A two-electron CdSe quantum dot in a magnetic field

Two electrons move in a continuous plane with ħω₀ = 1 meV of parabolic confinement and a perpendicular field of 0.8 T. CdSe is modelled by one band with m* = 0.13, dielectric constant 9.5 and |g*| = 0.7, taking 1 hartree = 27211.4 meV and μ_B = 0.057884 meV/T as exact. Is the ground state a singlet or a triplet?

Bounds on ε, on energies and on the fields at which levels change order are rounded outwards (lower ones down, upper ones up). Percentages come from the printed bounds.

In meV, ½ħω_c = 0.057884 × 0.8/0.13 = 0.356209, ħω = √(1² + 0.356209²) = 1.06155, and the effective hartree is 27211.4 × 0.13/9.5² = 39.1965. So the relative motion is p² + r²/4 + λ/r with λ = √(39.1965/1.06155) = 6.07650. If λ/r raises its lowest level of angular momentum m by ε, the energy is 1.06155(2 + m + ε) − 0.356209m, less 0.7 × 0.057884 × 0.8 = 0.032415 for the triplets of odd m. Only m ≥ 0 can win.

In the free state, Bazley gives ε ≥ min(λ/⟨r⟩, 2), and first order ε ≤ λ⟨r⟩/(2m + 1). The tangent 1/r ≥ 3/2a − r²/2a³ leaves an oscillator.
m | ⟨r⟩ | Bazley | a | tangent | first order
0 | √(π/2) | 2.000 | 2.4 | 3.7978 + 1(√0.1209 − 1), so 3.145 | 7.616
1 | (3/2)√(π/2) | 2.000 | 2.6 | 3.5057 + 2(√0.3085 − 1), so 2.616 | 3.808
2 | (15/8)√(π/2) | 2.000 | 2.9 | 3.1430 + 3(√0.5017 − 1), so 2.267 | 2.856

Now let f be that state times n powers of r. Rayleigh–Ritz gives upper bounds, and the inner projection λ/r ≥ λ|g⟩⟨g|r|g⟩⁻¹⟨g|, on the functions g = (free Hamiltonian − energy)f, gives lower ones.
m | at λ = 0 | simple bounds | n = 8
0 | 2.123 | [5.461, 10.208] | [6.17578, 6.17579]
1 | 2.796 | [5.573, 6.839] | [6.00409, 6.00410]
2 | 3.534 | [5.940, 6.566] | [6.21840, 6.21841]
The tangent at a = 3.2 puts m = 3 above 6.352 even with the Zeeman term, and rises by about 0.49 for each further m. So the ground state is the m = 1 triplet, with the m = 0 singlet 0.17168 to 0.17170 meV higher. Of the listed m, the simple bounds would leave m = 0, 1 and 2 open.

The first five m have these energies at other fields, where a higher m may lie lower.
B (T) | ħω | λ | m = 0 | m = 1 | m = 2 | m = 3 | m = 4
0 | √(1 + 0²) = 1.000 | 6.261 | [5.897, 5.898] | [6.097, 6.098] | [6.597, 6.598] | [7.265, 7.266] | [8.029, 8.030]
0.2 | √(1 + 0.08905²) = 1.004 | 6.248 | [5.915, 5.916] | [6.019, 6.020] | [6.440, 6.441] | [7.015, 7.016] | [7.701, 7.702]
0.4 | √(1 + 0.17810²) = 1.0157 | 6.212 | [5.969, 5.970] | [5.979, 5.980] | [6.326, 6.327] | [6.812, 6.813] | [7.428, 7.429]
1.2 | √(1 + 0.53431²) = 1.1338 | 5.880 | [6.498, 6.499] | [6.152, 6.153] | [6.250, 6.251] | [6.440, 6.441] | [6.833, 6.834]
1.6 | √(1 + 0.7124²) = 1.228 | 5.650 | [6.911, 6.912] | [6.398, 6.399] | [6.394, 6.395] | [6.465, 6.466] | [6.777, 6.778]
2.4 | √(1 + 1.0686²) = 1.4635 | 5.175 | [7.922, 7.923] | [7.090, 7.091] | [6.918, 6.919] | [6.789, 6.790] | [6.984, 6.985]

These selected pairs of levels provably change order:
m | n | between (T) | width/upper end | time
0 and 1 | 2 | not resolved | – | –
0 and 1 | 3 | 0.361 and 0.430 | 16% | 0.29 s
0 and 1 | 4 | 0.42122 and 0.42222 | 0.24% | 0.22 s
0 and 1 | 6 | 0.42180 and 0.42181 | 0.0024% | 0.17 s
1 and 3 | 8 | 1.73192 and 1.73193 | 0.00058% | 0.24 s
1 and 2 | 8 | 1.58540 and 1.58542 | 0.0013% | 0.26 s